Weighted clusters for the spin-1 bilinear-biquadratic model on the rhombus-decorated Union Jack lattice, J = (1, 1, 1), b = 0.8

Spins 1 sit on the infinite Union Jack lattice with every bond replaced by two paths of two bonds. Its 2D cell has 14 sites (A, B, C1 to C4, D1 to D8), and C1(−1,0) is C1 shifted by (−1,0) cells. Each cell's 24 bonds form three symmetry classes:
class 1, J₁ = 1: A–C1, A–C1(−1,0), A–C2, A–C2(0,1), A–C3, A–C3(0,−1), A–C4, A–C4(1,0) (making a connected net)
class 2, J₂ = 1: A–D1, A–D2(−1,0), A–D3(−1,0), A–D4(−1,−1), A–D5(0,−1), A–D6(0,−1), A–D7, A–D8 (making eight-arm stars)
class 3, J₃ = 1: B–D1, B–D2, B–D3, B–D4, B–D5, B–D6, B–D7, B–D8(1,1) (making eight-arm stars)
H = Σ J [Sᵢ·Sⱼ + b (Sᵢ·Sⱼ)²] counts each bond once, with b = 0.8 and ħ = 1. Bound the ground-state energy per site, e.

Bounds are rounded outwards (lower ones down, upper ones up). Gaps and percentages come from the printed numbers.

Let c₁, c₂, c₃ be the means of ⟨S·S⟩ over each class and q₁, q₂, q₃ those of ⟨(S·S)²⟩ over each class. Then e = (4/7)c₁ + (4/7)c₂ + (4/7)c₃ + (16/35)q₁ + (16/35)q₂ + (16/35)q₃. One bond has S·S = −2, −1, 1 at total spin 0, 1, 2, with levels 1.2, −0.2, 1.8. Term by term, e ≥ −(12/7) × 0.2 > −0.3429.

Any state bounds e from above. These repeat a unit along the given cell vectors, perhaps with commuting or disjoint gates on top, so that interval arithmetic can evaluate them on the infinite lattice.
optimized unit | repeated by | e ≤
14 unentangled spins | (1,0) (0,1) | 1.0286
three 7-site, one 6-site and one 1-site cluster | (1,0) (0,2) | 0.9754
three 7-site, one 6-site and one 1-site cluster joined by four 3-site gates | (1,0) (0,2) | 0.9529

For Anderson's cluster bound, spread one cell's total couplings, 8 for c₁, 8 for c₂, 8 for c₃, 6.4 for q₁, 6.4 for q₂ and 6.4 for q₃, over the matching terms in a cluster, to make an operator W. Averaged over its symmetry copies, ⟨W⟩ = 14e in the ground state, so e ≥ λ/14 for its lowest eigenvalue λ. The weights can be tuned, and other terms added with weights that cancel over equivalent places, since neither changes that average. These are five of 38 clusters tried with tuned weights, each the best trade-off of bound and simplicity in its size range, except IV, picked as a weaker contrast:
I, a square with two of its 20 neighbours: A, D1, B, D7, C1, C2(0,1)
II, a square with three of its 20 neighbours: A, D1, B, D7, C1, C2(0,1), C3
III, a square with four of its 20 neighbours: A, D1, B, D7, C1, C3, C2(0,1), C4(1,0)
IV, a class-2 bond with six of its 16 neighbours: A, D1, B, D7, D2(−1,0), D6(0,−1), C2, C4
V, a square with six of its 20 neighbours: A, D1, B, D7, D4, D8(1,1), C1, C3, C2(0,1), C4(1,0)

The table has certified lower bounds on e, with the number of free weights in brackets. The gap is from a row's best bound to the best trial state's energy, relative to 0.8757, that state's depth below the infinite-temperature energy 64/35.
cluster | sites | bonds by class | equal weights | tuned weights | added pair terms | added four-site terms | gap | seconds
I | 6 | 2+2+2 | 0.3159 | none free | none free | none free | 73% | <0.1
II | 7 | 3+2+2 | 0.4784 | 0.4784 (8) | 0.4784 (20) | 0.4784 (65) | 54% | 0.3
III | 8 | 4+2+2 | 0.5527 | none free | none free | none free | 46% | 0.1
IV | 8 | 2+4+2 | 0.3121 | 0.3343 (6) | 0.3343 (8) | 0.3343 (10) | 71% | 0.9
V | 10 | 4+2+4 | 0.5793 | 0.5809 (2) | 0.5811 (4) | not run | 42% | 12
On V, tuned weights close 0.43% of the gap from 0.5793 and added pair terms 0.054%. The 7 sites of II beat the 8 of IV by 0.1441.

Number the sites of V from 1 to 10. Each row's terms share its weight evenly.
for | terms | equal weight | mean in a ground state of that W | tuned weight
c₁ | 1–7, 1–8, 1–9, 1–10 | 8 | −0.529 | 8
c₂ | 1–2, 1–4 | 8 | −0.882 | 8
c₃ | 2–3, 3–4 | 4 | −0.197 | 4.04
c₃ | 3–5, 3–6 | 4 | −0.964 | 3.96
q₁ | 1–7, 1–8, 1–9, 1–10 | 6.4 | 1.464 | 6.4
q₂ | 1–2, 1–4 | 6.4 | 1.118 | 6.4
q₃ | 2–3, 3–4 | 3.2 | 1.320 | 3.18
q₃ | 3–5, 3–6 | 3.2 | 1.028 | 3.22
Equal weights let c₃ be −0.964 on 3–5 but −0.197 on the equivalent 2–3. Tuning gives these two terms the weights 1.98 and 2.02, and both means become −0.697 in a mixture of the tuned W's lowest states. For total Sᶻ = 0, 1, 2, 3, 4, W's lowest levels are 8.1331, 8.1331, 8.1331, 8.1358, 8.1358, and no other sector goes below the least of them. With these rounded weights, interval Cholesky factorization proves W ≥ 8.1330, so e ≥ 0.5809.

That optimum still tells apart operators that the lattice makes equivalent. Added terms equalize the set below, the best of up to four tried, using one of the two further free weights.
added terms | mean beforehand | weight
S·S on 2–4 | 0.537 | −0.1
S·S on 5–6 | 0.600 | 0.1
The eight earlier weights are now 8, 8, 4.9, 3.1, 6.4, 6.4, 4.1, 2.3. With this rounding, W ≥ 8.1360, so e ≥ 0.5811, a gain of 0.0002.

So 0.5811 ≤ e ≤ 0.9529, which is 0.0757 to 0.4475 below the unentangled state's 1.0286.
uncertified mean | optimum of cluster V | best trial state | difference × coefficient in e
c₁ | −0.6264 | −0.9584 | −0.1897
c₂ | −0.7069 | −0.8540 | −0.0841
c₃ | −0.6959 | −0.8448 | −0.0851
q₁ | 1.3853 | 1.9285 | 0.2483
q₂ | 1.2177 | 1.8088 | 0.2702
q₃ | 1.2049 | 1.6686 | 0.2120
The last column adds up to 0.3716, which differs from cluster V's gap of 0.3718 owing to rounding.

Reusing cluster III, without added terms, at other values of b gives these bounds, beside some of its uncertified means:
b | e ≥ | q₁ | q₂ | q₃
0.2 | −1.3695 | 2.03 | 2.17 | 2.48
0.4 | −0.6268 | 1.96 | 2.02 | 2.30
0.6 | 0.0478 | 1.75 | 1.66 | 1.95
1 | 0.9550 | 1.10 | 1.23 | 1.04
1.2 | 1.3281 | 1.02 | 1.19 | 1.03
1.6 | 2.0603 | 1.01 | 1.15 | 1.01
Used as a trial state at another b, the original ground state has energy e + ((4/7)q₁ + (4/7)q₂ + (4/7)q₃)(b − 0.8), which can't be below that row's bound. Since e ≤ 0.9529, b = 0.2 gives (4/7)q₁ + (4/7)q₂ + (4/7)q₃ ≤ (−1.3695 − 0.9529)/(−0.6) ≤ 3.871.